Which occupied and virtual blocks of T1 and T2 matter: 6 electrons in 6 orbitals of the molecule C=C=BO with its C2–B bond stretched to 3.00 Å

The molecule C₂H₃BO (SMILES C=C=BO, with its heavy atoms numbered from the left), with its C2–B bond stretched from 1.37 to 3.00 Å. It lies in the xy plane. Bond lengths in Å: C1–C2 1.31. We keep 6 electrons in 6 localized RHF/cc-pVDZ orbitals, and freeze the other 22. Filled in the mean field: 1 = sp(C2), 2 = πz(C1–C2), 3 = s(B). Empty: 4 = p(B), 5 = πz*(C1–C2), 6 = p(C2).

H = Σ h_pq E_pq + ½ Σ (pq|rs)(E_pq E_rs − δ_qr E_ps), where E_pq = a_p†a_q + b_p†b_q, and a and b annihilate up and down electrons. Our bounds are for this finite model, defined by these rounded integrals, with h_pq = h_qp, (pq|rs) = (qp|rs) = (rs|pq) and all others zero. All energies are in millihartree.
h11 = −2339, h22 = −1903, h33 = −1635, h44 = −1271, h55 = −1722, h66 = −2054, h13 = −42, h14 = −14, h16 = −15, h25 = 278, h34 = 19, h36 = −17, h46 = −6
(11|11) = 650, (11|22) = 384, (11|33) = 232, (11|44) = 195, (11|55) = 454, (11|66) = 560, (22|22) = 459, (22|33) = 158, (22|44) = 139, (22|55) = 465, (22|66) = 419, (33|33) = 495, (33|44) = 444, (33|55) = 171, (33|66) = 196, (44|44) = 479, (44|55) = 148, (44|66) = 169, (55|55) = 505, (55|66) = 467, (66|66) = 611
(12|12) = 29, (13|13) = 2, (14|14) = 1, (15|15) = 60, (16|16) = 90, (25|25) = 133, (26|26) = 13, (34|34) = 84, (36|36) = 1, (56|56) = 20
(11|13) = 1, (11|14) = 10, (11|25) = −134, (11|34) = −8, (11|36) = 9, (11|46) = −1, (22|13) = −2, (22|14) = 5, (22|25) = 10, (22|34) = −3, (22|36) = 6, (22|46) = −2, (33|13) = −1, (33|14) = −4, (33|16) = 7, (33|25) = −30, (33|34) = 1, (33|36) = −10, (33|46) = −1, (44|13) = −5, (44|14) = −4, (44|16) = 4, (44|25) = −24, (44|36) = −10, (44|46) = −2, (55|13) = −3, (55|14) = 7, (55|16) = 1, (55|25) = −17, (55|34) = −3, (55|36) = 7, (55|46) = −2, (66|13) = −3, (66|14) = 9, (66|16) = 3, (66|25) = −105, (66|34) = −4, (66|36) = 10, (66|46) = −3
(12|15) = −40, (12|24) = 1, (12|35) = 1, (12|45) = −1, (13|16) = 3, (13|34) = −2, (14|25) = −3, (14|34) = −3, (15|24) = −1, (15|35) = −1, (15|45) = 1, (15|56) = 1, (16|25) = −1, (16|34) = 6, (16|36) = −2, (16|46) = 2, (25|34) = 2, (25|36) = −2, (25|46) = 1, (26|56) = −14, (34|46) = −3

We want the energy E of the lowest singlet to within 0.3, using only some blocks of the three-index conditions. A block takes each factor from one class of the mean field's orbitals: occupied (o), {1,2,3}; virtual (v), {4,5,6}. The variational 2-RDM (two-electron reduced density matrix) lower bound, or bootstrap, is a semidefinite program. Its unknowns are the one- and two-body moments (expectation values), and it minimizes ⟨H⟩ under conditions that the true state meets. The moments that it finds, the minimizer, need not be those of any state. They can be taken real, and averaged over spin rotations and the changes of orbitals' signs that leave H unchanged. We start with the sum rules ⟨N⟩ = 6, ⟨E_pq N⟩ = 6⟨E_pq⟩ and ⟨S²⟩ = 0, and with ⟨O†O⟩ ≥ 0 for every O that removes two electrons (the P condition), adds two (Q) or moves one (G). At each step we try further conditions, shortlist them, and from that list keep the cheapest that meets the target, or else the cheapest that gains at least three quarters as much as the best. A new block can be a matrix of its own, or share one with other blocks, which adds the entries between them. If it joins the last matrix that we kept, we count only the rise in cost.

For orbital 1, say, α1 = a1†a1, β1 = b1†b1, α1′ = 1 − α1, n1 = E11, m1 = 2 − n1, and z1 and d1 project on zero and double occupation. A configuration lists the number of electrons in each orbital. The upper bound comes from a trial state, here the lowest singlet eigenvector, at −7172.800. Its main configurations, with their weights rounded down, are 222000 91.3%, 202020 3.1%, 220200 2.6%, 022002 2.2%, 022020 0.24%, 200220 0.09%. Numbers are computed in floating point unless they are called proved. Proved bounds are rounded outwards. Unproved energies and gains can be off by 1 in their last digit, as we round them so that they add up. Working uses the printed numbers, an expectation value given without working uses the unrounded moments, and a 0 may be a small number rounded.

Step 1. P, Q and G give −7176.107, which leaves a gap of 3.307. We show a few of the moments, rounded, in units of 10⁻⁴. We mostly pick ones that differ a lot from the trial state's, or that a test below depends on.
moment | meaning | trial state | minimizer
m1m2 | holes in sp(C2) times holes in πz(C1–C2) | 40 | 620
m2n4 | holes in πz(C1–C2) times electrons in p(B) | 41 | 1054
m2n5 | holes in πz(C1–C2) times electrons in πz*(C1–C2) | 1354 | 1515
n4n5 | electrons in p(B) times electrons in πz*(C1–C2) | 43 | 1029
E21² | a pair from sp(C2) to πz(C1–C2) | 210 | 343
E51² | a pair from sp(C2) to πz*(C1–C2) | −969 | −1317
E61² | a pair from sp(C2) to p(C2) | −3053 | −3244
Against the trial state, the minimizer changes the terms of H that move no electrons by +4.75. Among the others, it saves most on moving a pair from sp(C2) to πz*(C1–C2) (−2.08), then a pair from sp(C2) to p(C2) (−1.72), then an electron from πz(C1–C2) to πz*(C1–C2) (−1.28).
With K = n4 + n5 + n6 electrons excited, ⟨K(K − 1)⟩/⟨K⟩ would be 1 for double excitations alone. It is 1.12 in the trial state and 2.58 in the minimizer, whose excitations come in larger bunches.

To find the numbered tests, we scan thousands of simple three-index inequalities at the minimizer, and pick a few that it breaks, favouring short ones with a large estimated gain.

Erdahl's T1 condition is ⟨O†O + OO†⟩ ≥ 0 for any sum O of products of three annihilators. The three-body terms cancel.
(1) This tests the amplitude for moving a pair from sp(C2) to πz(C1–C2) with the T1 operators u = a2b2a5 and v = a1b1a5, writing (u,v) for ⟨u†v + vu†⟩.
(u,u) = ⟨α2β2α5 + α2′β2′α5′⟩ = ⟨α5 + α2′β2′ − α2′α5 − β2′α5⟩ = 394 + 373 − 379 − 378 = 10
(v,v) = ⟨α1β1α5 + α1′β1′α5′⟩ = ⟨α5 + α1′β1′ − α1′α5 − β1′α5⟩ = 394 + 314 − 133 − 133 = 442
(u,v) = ⟨a2†b2†b1a1⟩ = 172
For O = 3u − v, (O,O) = 9(10) + 442 − 6(172) = −500, which is impossible. The trial state gives 162.

T2 is like T1, but for products of a creator followed by two annihilators.
(2) This tests the amplitude for moving a pair from sp(C2) to πz(C1–C2) with the T2 operators u = b1†a2b5 and v = b2†a1b5.
(u,u) = ⟨β1′α2β5 + β1α2′β5′⟩ = ⟨α2′ − β1′α2′ + β1′β5 − α2′β5⟩ = 381 − 156 + 133 − 378 = −20, which is already impossible
(v,v) = ⟨α1β2′β5 + α1′β2β5′⟩ = ⟨α1′ − α1′β2′ − α1′β5 + β2′β5⟩ = 327 − 156 − 133 + 379 = 417
(u,v) = ⟨−a2†b2†b1a1⟩ = −172
For O = 2u + v, (O,O) = 4(−20) + 417 + 4(−172) = −351, which is impossible. The trial state gives 252.

A condition's cost is its number of Lagrange multipliers: one for an equation or inequality, and r(r + 1)/2 for each spin block with r rows, which makes 2034 for P, Q and G. Its least eigenvalue is that of its matrix at the current minimizer, in the moments' units, with a row for each distinct product of operators. Its gain is the rise in the bound when we add it and solve again.
condition | cost | least eigenvalue | gain
T1 on ooo | 37 | 9311 | 0.000
T1 on oov | 423 | −53 | 1.526
T1 on ovv | 423 | −64 | 1.247
T1 on vvv | 37 | 9383 | 0.000
T2 on o†oo | 423 | −76 | 0.069
T2 on o†ov | 1863 | −90 | 1.443
T2 on o†vv | 423 | 9325 | 0.000
T2 on v†oo | 423 | 9345 | 0.000
T2 on v†ov | 1863 | −47 | 0.777
T2 on v†vv | 423 | −9.9 | 0.008
We keep T1 on oov, and the gap falls to 1.781.

Step 2.
moment | meaning | trial state | minimizer
m1n5 | holes in sp(C2) times electrons in πz*(C1–C2) | 139 | 473
m2n4 | holes in πz(C1–C2) times electrons in p(B) | 41 | 957
n4n5 | electrons in p(B) times electrons in πz*(C1–C2) | 43 | 952
E51² | a pair from sp(C2) to πz*(C1–C2) | −969 | −1243
E52m1 | an electron from πz(C1–C2) to πz*(C1–C2), times holes in sp(C2) | −27 | −140
⟨K(K − 1)⟩/⟨K⟩ is 2.38, against 1.12 in the trial state.

(3) This tests the amplitude for moving an electron from πz(C1–C2) to πz*(C1–C2) with the T1 operators u = a1b5a6, v = a1b2a6 and w = b1a2a6.
(u,u) = ⟨α1β5α6 + α1′β5′α6′⟩ = ⟨α1′ − α1′β5 − α1′α6 + β5α6⟩ = 314 − 118 − 281 + 94 = 9
(v,v) = ⟨α1β2α6 + α1′β2′α6′⟩ = ⟨α6 + α1′β2′ − α1′α6 − β2′α6⟩ = 294 + 106 − 281 − 99 = 20
(w,w) = ⟨β1α2α6 + β1′α2′α6′⟩ = ⟨α6 + β1′α2′ − β1′α6 − α2′α6⟩ = 294 + 106 − 286 − 104 = 10
(u,v) = ⟨−b5†b2α1′ + b5†b2α6⟩ = −(−43) + (−19) = 24
(u,w) = ⟨−a1†b5†b1a2⟩ = −17
(v,w) = ⟨−a1†b2†b1a2⟩ = −3
For O = 3u − 2v + 2w, (O,O) = 9(9) + 4(20) + 4(10) − 12(24) + 12(−17) − 8(−3) = −267, which is impossible. The trial state gives 42.

(4) This tests the amplitude for moving an electron from πz(C1–C2) to πz*(C1–C2) with the T2 operators u = b5†a2a5, v = b1†a1a5 and w = b6†a5a6.
(u,u) = ⟨α2α5β5′ + α2′α5′β5⟩ = ⟨α5 − α2′α5 + α2′β5 − α5β5⟩ = 382 − 366 + 366 − 382 = 0
(v,v) = ⟨α1β1′α5 + α1′β1α5′⟩ = ⟨α1′ − α1′β1′ − α1′α5 + β1′α5⟩ = 314 − 302 − 118 + 118 = 12
(w,w) = ⟨α5α6β6′ + α5′α6′β6⟩ = ⟨β6 + α5α6 − α5β6 − α6β6⟩ = 294 + 96 − 94 − 271 = 25
(u,v) = ⟨−a1†b5†b1a2⟩ = −17
(u,w) = ⟨a6†b5†b6a2⟩ = 17
(v,w) = ⟨a1†b6†b1a6⟩ = −5
For O = 3u + 2v − w, (O,O) = 9(0) + 4(12) + 25 + 12(−17) − 6(17) − 4(−5) = −213, which is impossible. The trial state gives 18.2.

From here on we list a block on its own only if its least eigenvalue is negative, and among the six lowest for single blocks. We try only a few shared matrices: up to five that add a block to the last matrix that we kept and, from step 3, up to two that pair new blocks of the other type, T1 or T2. Where there are more to choose from, we compare their least eigenvalues, and favour low ones. We solve with 12 conditions, and list 8.
condition | cost | least eigenvalue | gain
T1 on ovv | 423 | −8.1 | 0.038
T2 on o†oo | 423 | −3.7 | 0.001
T2 on o†ov | 1863 | −13 | 0.104
T2 on v†ov | 1863 | −16 | 0.128
T2 on v†vv | 423 | −5.7 | 0.005
T1 on oov and ooo in one matrix | 262 | −0.76 | 0.011
T1 on oov and ovv in one matrix | 1233 | −52 | 0.537
T1 on oov and vvv in one matrix | 262 | −135 | 0.651
The last addition has cut the gain of T1 on ovv from 1.247 to 0.038. We keep T1 on oov and vvv in one matrix, and the gap falls to 1.130.

Step 3.
moment | meaning | trial state | minimizer
z2 | πz(C1–C2) empty | 339 | 364
m2n4 | holes in πz(C1–C2) times electrons in p(B) | 41 | 646
n4n5 | electrons in p(B) times electrons in πz*(C1–C2) | 43 | 624
E52 | an electron from πz(C1–C2) to πz*(C1–C2) | −135 | −111
E62E56 | electrons from πz(C1–C2) to p(C2) and from p(C2) to πz*(C1–C2) | 13 | 100
⟨K(K − 1)⟩/⟨K⟩ is 1.78, against 1.12 in the trial state.

(5) This tests the amplitude for moving an electron from πz(C1–C2) to πz*(C1–C2) with the T1 operators u = a1b5a6, v = a1a2b6 and w = a1b2a6.
(u,u) = ⟨α1β5α6 + α1′β5′α6′⟩ = ⟨α1′ − α1′β5 − α1′α6 + β5α6⟩ = 294 − 51 − 261 + 26 = 8
(v,v) = ⟨α1α2β6 + α1′α2′β6′⟩ = ⟨β6 + α1′α2′ − α1′β6 − α2′β6⟩ = 278 + 33 − 266 − 33 = 12
(w,w) = ⟨α1β2α6 + α1′β2′α6′⟩ = ⟨α6 + α1′β2′ − α1′α6 − β2′α6⟩ = 278 + 36 − 261 − 33 = 20
(u,v) = ⟨−a6†b5†b6a2⟩ = −20
(u,w) = ⟨−b5†b2α1′ + b5†b2α6⟩ = −(−33) + (−9) = 24
(v,w) = ⟨−a2†b6†b2a6⟩ = −9
For O = 2u + v − w, (O,O) = 4(8) + 12 + 20 + 4(−20) − 4(24) − 2(−9) = −94, which is impossible. The trial state gives 15.1.

(6) This tests the amplitude for moving an electron from πz(C1–C2) to πz*(C1–C2) with the T2 operators u = b2†a2a5, v = b5†a2a5 and w = b4†a2a4.
(u,u) = ⟨α2β2′α5 + α2′β2α5′⟩ = ⟨α2′ − α2′β2′ − α2′α5 + β2′α5⟩ = 370 − 364 − 353 + 355 = 8
(v,v) = ⟨α2α5β5′ + α2′α5′β5⟩ = ⟨α5 − α2′α5 + α2′β5 − α5β5⟩ = 375 − 353 + 355 − 372 = 5
(w,w) = ⟨α2α4β4′ + α2′α4′β4⟩ = ⟨α4 − α2′α4 + α2′β4 − α4β4⟩ = 312 − 160 + 162 − 293 = 21
(u,v) = ⟨b5†b2α2′ − b5†b2α5⟩ = 23 − 10 = 13
(u,w) = ⟨−a5†b4†b2a4⟩ = 9
(v,w) = ⟨−a4†b5†b4a5⟩ = −3
For O = 3u − 3v − w, (O,O) = 9(8) + 9(5) + 21 − 18(13) − 6(9) + 6(−3) = −168, which is impossible. The trial state gives 2.

We solve with 12 conditions, and list 9.
condition | cost | least eigenvalue | gain
T1 on ovv | 423 | −6.6 | 0.031
T2 on o†oo | 423 | −8.1 | 0.011
T2 on o†ov | 1863 | −10 | 0.097
T2 on v†ov | 1863 | −7.3 | 0.042
T2 on v†vv | 423 | −4.6 | 0.000
T1 on oov, vvv and ooo in one matrix | 327 | −1.8 | 0.028
T1 on oov, vvv and ovv in one matrix | 1458 | −33 | 0.438
T2 on o†vv and v†ov in one matrix | 3987 | −81 | 0.243
T2 on o†ov and v†oo in one matrix | 3987 | −33 | 0.234
We keep T1 on oov, vvv and ovv in one matrix, and the gap falls to 0.692.

Step 4. The unit is now 10⁻⁵.
moment | meaning | trial state | minimizer
z2 | πz(C1–C2) empty | 3388 | 3481
m2m3 | holes in πz(C1–C2) times holes in s(B) | 404 | 5685
m2n4 | holes in πz(C1–C2) times electrons in p(B) | 406 | 5817
E51² | a pair from sp(C2) to πz*(C1–C2) | −9693 | −10594
E52n5 | an electron from πz(C1–C2) to πz*(C1–C2), times electrons in πz*(C1–C2) | 315 | 273
Against the trial state, the minimizer changes the terms of H that move no electrons by +1.27. Among the others, it saves most on moving a pair from sp(C2) to πz*(C1–C2) (−0.54), then a pair from s(B) to p(B) (−0.42), then a pair from sp(C2) to p(C2) (−0.25).
⟨K(K − 1)⟩/⟨K⟩ is 1.67, against 1.12 in the trial state.

(7) This tests the amplitude for moving an electron from πz(C1–C2) to πz*(C1–C2) with the T2 operators u = b2†a2a5 and v = b5†a2a5.
(u,u) = ⟨α2β2′α5 + α2′β2α5′⟩ = ⟨α2′ − α2′β2′ − α2′α5 + β2′α5⟩ = 3509 − 3481 − 3435 + 3422 = 15
(v,v) = ⟨α2α5β5′ + α2′α5′β5⟩ = ⟨α5 − α2′α5 + α2′β5 − α5β5⟩ = 3673 − 3435 + 3422 − 3658 = 2
(u,v) = ⟨b5†b2α2′ − b5†b2α5⟩ = 157 − 136 = 21
For O = u − v, (O,O) = 15 + 2 − 2(21) = −25, which is impossible. The trial state gives 1.3.

We solve with 10 conditions, and list 6.
condition | cost | least eigenvalue | gain
T2 on o†oo | 423 | −61 | 0.012
T2 on o†ov | 1863 | −43 | 0.027
T2 on v†ov | 1863 | −29 | 0.006
T1 on oov, vvv, ovv and ooo in one matrix | 552 | −108 | 0.180
T2 on o†vv and v†ov in one matrix | 3987 | −740 | 0.169
T2 on v†oo and v†vv in one matrix | 1656 | −500 | 0.106
We keep T1 on oov, vvv, ovv and ooo in one matrix, and the gap falls to 0.512.

Step 5.
moment | meaning | trial state | minimizer
d6 | p(C2) doubly occupied | 2451 | 2544
z1 | sp(C2) empty | 2650 | 2700
m2m3 | holes in πz(C1–C2) times holes in s(B) | 404 | 5292
m2n4 | holes in πz(C1–C2) times electrons in p(B) | 406 | 5329
E43² | a pair from s(B) to p(B) | −32901 | −33366
⟨K(K − 1)⟩/⟨K⟩ is 1.62, against 1.12 in the trial state.

(8) This tests the amplitude for moving two electrons from sp(C2) and p(B) to s(B) and p(C2) with the T2 operators u = b1†a1a3, v = b6†a4a6 and w = b6†a1a4.
(u,u) = ⟨α1β1′α3 + α1′β1α3′⟩ = ⟨β1′ − α1′β1′ + α1′α3′ − β1′α3′⟩ = 13
(v,v) = ⟨α4α6β6′ + α4′α6′β6⟩ = ⟨β6 + α4α6 − α4β6 − α6β6⟩ = 20
(w,w) = ⟨α1α4β6′ + α1′α4′β6⟩ = ⟨α4 − α1′α4 + α1′β6 − α4β6⟩ = 5330
(u,v) = 0
(u,w) = ⟨−a3†b6†b1a4⟩ = −303
(v,w) = ⟨−a6†a1α4 + a6†a1β6⟩ = −139
For O = 15u + 5v + w, (O,O) = 225(13) + 25(20) + 5330 + 150(0) + 30(−303) + 10(−139) = −1725, which is impossible. The trial state gives 818.

We solve with 8 conditions, and list 5.
condition | cost | least eigenvalue | gain
T2 on o†oo | 423 | −17 | 0.001
T2 on o†ov | 1863 | −20 | 0.008
T2 on v†ov | 1863 | −11 | 0.008
T2 on o†vv and v†ov in one matrix | 3987 | −647 | 0.102
T2 on v†oo and v†vv in one matrix | 1656 | −416 | 0.083
We keep T2 on v†oo and v†vv in one matrix, and the gap falls to 0.429.

Step 6. The unit is now 10⁻⁴.
moment | meaning | trial state | minimizer
d5 | πz*(C1–C2) doubly occupied | 363 | 366
z2 | πz(C1–C2) empty | 339 | 346
m2m3 | holes in πz(C1–C2) times holes in s(B) | 40 | 245
m2n4 | holes in πz(C1–C2) times electrons in p(B) | 41 | 250
E51² | a pair from sp(C2) to πz*(C1–C2) | −969 | −1029
⟨K(K − 1)⟩/⟨K⟩ is 1.32, against 1.12 in the trial state.

(9) This tests the amplitude for moving an electron from πz(C1–C2) to πz*(C1–C2) with the T2 operators u = b5†a2a5 and v = b2†a2a5.
(u,u) = ⟨α2α5β5′ + α2′α5′β5⟩ = ⟨α5 − α2′α5 + α2′β5 − α5β5⟩ = 0
(v,v) = ⟨α2β2′α5 + α2′β2α5′⟩ = ⟨α2′ − α2′β2′ − α2′α5 + β2′α5⟩ = 1
(u,v) = ⟨b5†b2α2′ − b5†b2α5⟩ = 1
For O = 2u − v, (O,O) = 4(0) + 1 − 4(1) = −3, which is impossible. The trial state gives 0.3.

We solve with 8 conditions, and list 7.
condition | cost | least eigenvalue | gain
T2 on o†oo | 423 | −2.5 | 0.002
T2 on o†ov | 1863 | −2.2 | 0.009
T2 on v†ov | 1863 | −1.3 | 0.008
T2 on v†oo, v†vv and o†oo in one matrix | 2043 | −2.8 | 0.005
T2 on v†oo, v†vv and o†ov in one matrix | 5265 | −16 | 0.203
T2 on v†oo, v†vv and o†vv in one matrix | 2043 | −0.67 | 0.002
T2 on v†oo, v†vv and v†ov in one matrix | 5265 | −3.8 | 0.032
We keep T2 on v†oo, v†vv and o†ov in one matrix, and the gap falls to 0.226.

T2′ extends T2 by letting each of its two squares add its own single annihilators, on any of the same orbitals, to O.
These six additions cost 9616, and meet the target. Leaving out each matrix in turn would lose 0.315 and 0.286. For comparison, P, Q and G would leave 0.512 with all of T1 at a cost of 2695, or 0.023 with all of T2′ at a cost of 30201.

For the conditions that we kept, the Lagrange multipliers write H as a constant plus terms with nonnegative expectation values (a sum-of-squares certificate, too long to print). Rounding them and the trial state, checking in exact arithmetic and rounding the result outwards proves −7173.026 ≤ E ≤ −7172.799.
Evaluating the certificate in the trial state shows where the remaining gap is, rounded so as to add up: 0.012 in P, 0.024 in Q, 0.083 in G, 0.052 in T1 on oov, vvv, ovv and ooo in one matrix and 0.055 in T2 on v†oo, v†vv and o†ov in one matrix.